Gap at charge neutrality of a Dirac cone in a square superlattice with plane group p4mm

In the infinite plane, H = σ·p + U + mσz with p = −i∇ and

U = 0.4 C₁ + 0.4 C₂
m = 0.3
C₁ = cos x + cos y
C₂ = cos 2x cos 2y

The coordinates are the phases of the reciprocal basis vectors b₁ and b₂, the second anticlockwise of the first, and energies are in units of ħ|b₁| times the cone's velocity. Reciprocal vectors G = (h, j) have integer entries, and |G|² = h² + j². Number the bands in order as …, −1, 1, …, continuing from the bare cones. Bound Δ = min E₁(k) − max E₋₁(k).

Bounds, including those on ‖W‖ and |k| below, are rounded outwards (lower ones down, upper ones up). Percentages and bounds on Δ come from the printed numbers.

Subdivision and term-by-term estimates bound the two entries of W = U + mσz: −0.56 ≤ 0.3 + 0.4 C₁ + 0.4 C₂ ≤ 1.5 and −1.16 ≤ −0.3 + 0.4 C₁ + 0.4 C₂ ≤ 0.9. So ‖W‖ ≤ 1.5.

H has no lowest level, so a truncated matrix A gives no bound by itself. In the window |E| < 0.51, and for |k| ≤ 0.708, an omitted wave keeps a margin d = |G| − 0.708 − 1.5 − 0.51. If every d is positive, the omitted block of H − E has an inverse between ±1/d, even while W is being switched on. So by the Schur complement, with N states kept, bands −1 and 1 lie between levels N/2 and N/2 + 1 of A − R and the same levels of A + R, where R = Σ W|p⟩⟨p|W/d over the omitted states. A bound counts only if it falls inside the window. Where a coarse search puts the edges:

states | least d | E₋₁ at Γ, in A | certified | E₁ at Γ, in A | certified
18 | (√4 − 0.708) − 2.01 ≈ −0.72 | −0.2073 | no bound | 0.2086 | no bound
42 | (√8 − 0.708) − 2.01 ≈ 0.11 | −0.2034 | [−0.48, 0.15] | 0.2054 | [−0.13, 0.45]
90 | (√16 − 0.708) − 2.01 ≈ 1.28 | −0.19868 | [−0.19913, −0.19820] | 0.20241 | [0.20204, 0.20276]
162 | (√26 − 0.708) − 2.01 ≈ 2.38 | −0.19853 | [−0.19856, −0.19850] | 0.20231 | [0.20229, 0.20233]

In A, E₋₁ is too low with 18, 42 or 90 states, and E₁ is too high with 18, 42 or 90 states. The lattice's symmetries, with the spin turned to match and time reversed for each reflection, leave 1/8 of the zone, a triangle with corners Γ = (0, 0), X = (1/2, 0) and M = (1/2, 1/2).

k | bare cones | E₋₁ | E₁
Γ | 0, 0 | [−0.199, −0.198] | [0.202, 0.203]
X | −0.50, 0.50 | [−0.376, −0.375] | [0.383, 0.384]
M | −0.71, 0.71 | [−0.425, −0.424] | [0.436, 0.437]

A is affine in k. On a triangle, the top Ritz value of A + R in the centre's states up to band −1 is convex, and so greatest at a corner. Six triangles give E₋₁ ≤ −0.191:

corners | top Ritz value there
Γ, (1/8, 0), (1/16, 1/16) | −0.191, −0.214, −0.207
(1/16, 1/16), (1/8, 0), (1/8, 1/8) | −0.207, −0.214, −0.235
(1/8, 0), (1/4, 0), (1/8, 1/8) | −0.216, −0.267, −0.228
(1/8, 1/8), (1/4, 0), (1/4, 1/4) | −0.233, −0.255, −0.312
(1/4, 0), X, (1/4, 1/4) | −0.267, −0.361, −0.290
(1/4, 1/4), X, M | −0.310, −0.330, −0.391

For E₁, add to A − R a large multiple of the projector on the centre's states up to band −1. By its rank, the least eigenvalue is still at most the level that bounds E₁. That is concave, and so least at a corner. Six triangles give E₁ ≥ 0.195:

corners | least eigenvalue there
Γ, (1/8, 0), (1/16, 1/16) | 0.195, 0.218, 0.211
(1/16, 1/16), (1/8, 0), (1/8, 1/8) | 0.211, 0.218, 0.239
(1/8, 0), (1/4, 0), (1/8, 1/8) | 0.220, 0.271, 0.232
(1/8, 1/8), (1/4, 0), (1/4, 1/4) | 0.238, 0.259, 0.317
(1/4, 0), X, (1/4, 1/4) | 0.271, 0.369, 0.295
(1/4, 1/4), X, M | 0.316, 0.337, 0.402

Conversely, E₋₁ ≥ −0.198552 at Γ and E₁ ≤ 0.202330 there too, so Δ ≤ 0.400882. The slack is the distance to that, as a share of its size. Now bisect the worst cell repeatedly, each half keeping its parent's bound if that is better.

triangles | max E₋₁ ≤ | min E₁ ≥ | Δ ≥ | slack | time
6 + 6 | −0.191 | 0.195 | 0.386 | 3.7% | 0.6 s
24 + 24 | −0.198508 | 0.202297 | 0.400805 | 0.019% | 2.7 s

So 0.400805 ≤ Δ ≤ 0.400882. Discarding the cells whose bounds rule them out puts the maximum within 0.012 of Γ and the minimum within 0.0079 of Γ, up to symmetry.